Contact forces on a line: energy bounds for ABCD with masses 3 : 6 : 1 : 1

Particles on a continuous line, at zero total momentum, have H = Σpᵢ²/2mᵢ − Σgᵢⱼ δ(xᵢ − xⱼ), with ħ = 1, masses m_A = 3, m_B = 6, m_C = 1 and m_D = 1, and couplings g_AB = 4, g_AC = 4, g_AD = 2, g_BC = 2, g_BD = −1 and g_CD = 2. Bound the bottom E of the spectrum of ABCD, and test its stability.

Bounds given as decimals are rounded outwards (lower ones down, upper ones up), and decimal values of ε down. Percentages come from the printed numbers.

Pairs. If the kinetic energy is shared out as Σaᵢⱼpᵢⱼ², with pᵢⱼ conjugate to xᵢ − xⱼ, each attractive pair contributes at least −g²/4a. With μ the reduced mass, the naive a = 1/(6μ) drops the pairs' overall motion, and Hall and Post's a = (mᵢ + mⱼ)/(2μΣm) does not. Their optimized version also mixes spectators' momenta into each pᵢⱼ (particles are numbered alphabetically). Percentages are gaps to the best upper bound, relative to its size.
The attractive pairs AB, AC, AD, BC and CD get a = (1/12, 2/9, 2/9, 7/36, 1/3) and E ≥ −48 − 18 − 9/2 − 36/7 − 3 = −1101/14 (147%), or a = (9/44, 8/33, 8/33, 49/132, 2/11) and E ≥ −176/9 − 33/2 − 33/8 − 132/49 − 11/2 ≥ −48.38 (52%). With p₁₂ = (p₁ − p₂)/2 − (1/38)p₃ − (1/19)p₄, p₁₃ = (p₁ − p₃)/2 + (16/47)p₂ + (11/47)p₄, p₁₄ = (p₁ − p₄)/2 + (433/992)p₂ + (99/248)p₃, p₂₃ = (p₂ − p₃)/2 + (131/370)p₁ + (47/185)p₄ and p₃₄ = (p₃ − p₄)/2 + (77/292)p₁ + (305/1168)p₂, the shares can be a = (0.2333, 0.4254, 0.3462, 0.2087, 0.3718), rounded down, and E ≥ −36.92 (16%).

Orderings. Cut space into the orderings of the particles, and split each contact's g into shares y and y′ for the two orderings that meet there. In one ordering, give the particles numbers u that step up by y from left to right. Completing the squares |∂ᵢΨ + 2mᵢuᵢΨ|², with Σmu shifted to 0, absorbs those shares and leaves the energy ε = −2[Σmu² − (Σmu)²/Σm], so E ≥ min ε. One choice is y = g/2. Another is Barta's, 2mᵢuᵢ = −∂ᵢ ln ψ for ψ = exp(−Σκᵢⱼ|xᵢ − xⱼ|) with κ = μg, and then ε is ψ's local energy. Mirror images are counted together.
Here κ = 8 (AB), 3 (AC), 3/2 (AD), 12/7 (BC), −6/7 (BD) and 1 (CD).
ordering | ε for y = g/2 | 2mu from ψ | its ε
ABCD | −356/11 | −25/2, 50/7, 26/7, 23/14 | −3777/98
ABDC | −203/11 | −25/2, 50/7, −5/14, 40/7 | −4575/98
ACBD | −401/11 | −25/2, 2/7, 74/7, 23/14 | −3601/98
ACDB | −311/11 | −25/2, 2/7, 47/14, 62/7 | −3749/98
ADBC | −4 | −25/2, 19/14, 38/7, 40/7 | −4483/98
ADCB | −416/11 | −25/2, 19/14, 16/7, 62/7 | −3539/98
BACD | −716/11 | −62/7, 7/2, 26/7, 23/14 | −1649/98
BADC | −476/11 | −62/7, 7/2, −5/14, 40/7 | −2447/98
BCAD | −576/11 | −62/7, −16/7, 19/2, 23/14 | −2503/98
BDAC | −135/11 | −62/7, −47/14, 13/2, 40/7 | −3483/98
CABD | −401/11 | −40/7, −13/2, 74/7, 23/14 | −3335/98
CBAD | −356/11 | −40/7, −38/7, 19/2, 23/14 | −3447/98
Halving is limited by BACD, where u = (0, 2, 4, 5) and E ≥ −2[53 − 15²/11] = −716/11 (104%). Barta's choice is limited by ABDC, and gives E ≥ −4575/98 (46%).

Best shares. Maximizing min ε, with y + y′ ≥ g at each contact, is a convex problem, whose solution is rounded here. The last column compares its multipliers with the orderings' probabilities in the best one-term trial state, each rounded so that they add up to 1.
ordering | y | ε | probability
ABCD | 2.201, 1.52, −0.602 | −32.22 | 0.138 / 0.140
ABDC | 2.2, −0.671, 2.602 | −32.22 | 0.074 / 0.057
ACBD | 2.268, 0.48, 0.086 | −32.22 | 0.079 / 0.071
ACDB | 2.127, 1.48, −1.086 | −32.22 | 0.018 / 0.016
ADBC | 2.446, −0.329, 2.005 | −32.22 | 0.036 / 0.029
ADCB | 2.246, 0.52, −0.005 | −32.22 | 0.018 / 0.015
BACD | 1.799, 1.547, −0.703 | −32.21 | 0.121 / 0.168
BADC | 1.8, −0.64, 2.703 | −32.23 | 0.067 / 0.068
BCAD | 0.139, 2.453, −0.246 | −32.22 | 0.074 / 0.085
BDAC | −1.035, 2.64, 1.873 | −32.22 | 0.037 / 0.035
CABD | 1.732, 1.895, 0.035 | −32.22 | 0.166 / 0.158
CBAD | 1.861, 2.105, −0.446 | −32.23 | 0.172 / 0.158
So E ≥ −32.23, and with six decimals in y, E ≥ −32.22 (1.1%, 0.08 s).

Upper bounds. The state exp(−Σ c × gap between neighbours) is continuous if each rate c depends only on the two groups that the gap separates, and an ordering then has weight Π1/c, as does its mirror image.
Barta's ψ has c = 25/2 (A|BCD), 62/7 (B|ACD), 40/7 (C|ABD), 23/14 (D|ABC), 75/14 (AB|CD), 171/14 (AC|BD) and 78/7 (AD|BC), and the weighted mean of its ε gives E ≤ −30.94. Rates (12, 10, 5.4, 2.2, 6.1, 12, 12) give −31.57, and a sum of six such terms gives −31.87 (4.4 s).

Result. The same method bounds the fragments, whose energies are the break-up thresholds. For the whole cluster, −32.22 ≤ E ≤ −31.87. The thresholds obey E(ABC) ≥ −28.82, E(CD) + E(AB) ≥ −17.00, E(ABD) ≥ −16.66 and E(ACD) ≥ −10.47, and the rest are no lower than the last, so ABCD is stable by at least 3.0.